Squares of differential operators for a quartic dispersion

(a) On the line, with p = −i d/dx, let H = p⁴ + 4px²p + 6p² + (1/2)x⁴. Enclose E₀, the infimum of ⟨H⟩.
(b) As in (a), with H = p⁴ + 4px²p + 6p² + 6x⁴.

Bounds are rounded outwards (lower ones down, upper ones up). Gaps and percentages come from the rounded numbers as printed.

(a) H is real, so take ψ real. Products are reduced by parts: ∫fψψ′ = −½∫f′ψ², ∫fψ′ψ″ = −½∫f′ψ′² and ∫fψψ″ = ∫(½f″ψ² − fψ′²).

The squares
  ‖ψ″ − (11/16)x²ψ + (17/16)ψ‖² = ⟨p⁴ + (11/8)px²p − (17/8)p² + (121/256)x⁴ − (187/128)x² − 63/256⟩
  (7/256)‖x²ψ − (5/7)ψ‖² = ⟨(7/256)x⁴ − (5/128)x² + 25/1792⟩
  (21/8)‖xψ′‖² = ⟨(21/8)px²p⟩
  (65/8)‖ψ′ + (11/26)xψ‖² = ⟨(65/8)p² + (605/416)x² − 55/16⟩
  (19/416)‖xψ‖² = ⟨(19/416)x²⟩
add up to ⟨H − 411/112⟩, so E₀ ≥ 411/112 > 3.669.

Mixing xψ′ into the squares does better:
  ‖ψ″ + (7/10)x²ψ + (23/10)xψ′ + (9/10)ψ‖² = ⟨p⁴ + (389/100)px²p − (41/10)p² + (49/100)x⁴ − (357/100)x² + 7/50⟩
  (1/100)‖x²ψ + (7/3)xψ′ − 3ψ‖² = ⟨(49/900)px²p + (1/100)x⁴ − (13/100)x² + 4/25⟩
  (1/18)‖xψ′ + (3/5)ψ‖² = ⟨(1/18)px²p − 1/75⟩
  (101/10)‖ψ′ + (61/101)xψ‖² = ⟨(101/10)p² + (3721/1010)x² − 61/10⟩
  (8/505)‖xψ‖² = ⟨(8/505)x²⟩
These add up to ⟨H − 436/75⟩, so E₀ ≥ 436/75 > 5.813.

The state e^(−3x²/10) has ⟨p⁴⟩ = 27/100, ⟨px²p⟩ = 3/4, ⟨p²⟩ = 3/10 and ⟨x⁴⟩ = 25/12, so E₀ ≤ 27/100 + 3 + 9/5 + 25/24 = 3667/600 < 6.112.

So 5.813 ≤ E₀ ≤ 6.112, a gap of 7.4% of the height above the least value of H's Weyl symbol (4.04). Numerically (uncertified) E₀ ≈ 6.0367. On the same scale the lower bounds 3.669 and 5.813 miss it by 59% and 5.5%, and the upper by 1.9%.

(b) The squares
  ‖ψ″ − 2x²ψ + (3/2)ψ‖² = ⟨p⁴ + 4px²p − 3p² + 4x⁴ − 6x² − 7/4⟩
  2‖x²ψ − (3/4)ψ‖² = ⟨2x⁴ − 3x² + 9/8⟩
  9‖ψ′ + xψ‖² = ⟨9p² + 9x² − 9⟩
add up to ⟨H − 77/8⟩, so E₀ ≥ 77/8 > 9.62.

Mixing xψ′ into the squares does better:
  ‖ψ″ + (29/12)x²ψ + (35/12)xψ′ + (7/6)ψ‖² = ⟨p⁴ + (529/144)px²p − (21/4)p² + (841/144)x⁴ − (2233/144)x² + 67/24⟩
  (23/144)‖x²ψ + (29/23)xψ′ − (22/23)ψ‖² = ⟨(841/3312)px²p + (23/144)x⁴ − (131/144)x² + 187/552⟩
  (5/69)‖xψ′ + (11/20)ψ‖² = ⟨(5/69)px²p − 33/1840⟩
  (45/4)‖ψ′ + (163/135)xψ‖² = ⟨(45/4)p² + (26569/1620)x² − 163/12⟩
  (13/810)‖xψ‖² = ⟨(13/810)x²⟩
These add up to ⟨H − 2513/240⟩, so E₀ ≥ 2513/240 > 10.47.

The state e^(−2x²/3) has ⟨p⁴⟩ = 4/3, ⟨px²p⟩ = 3/4, ⟨p²⟩ = 2/3 and ⟨x⁴⟩ = 27/64, so E₀ ≤ 4/3 + 3 + 4 + 81/32 = 1043/96 < 10.87.

So 10.47 ≤ E₀ ≤ 10.87, a gap of 4.6% of the height above the least value of H's Weyl symbol (8.78). Numerically (uncertified) E₀ ≈ 10.784. On the same scale the lower bounds 9.62 and 10.47 miss it by 13% and 3.6%, and the upper by 0.98%.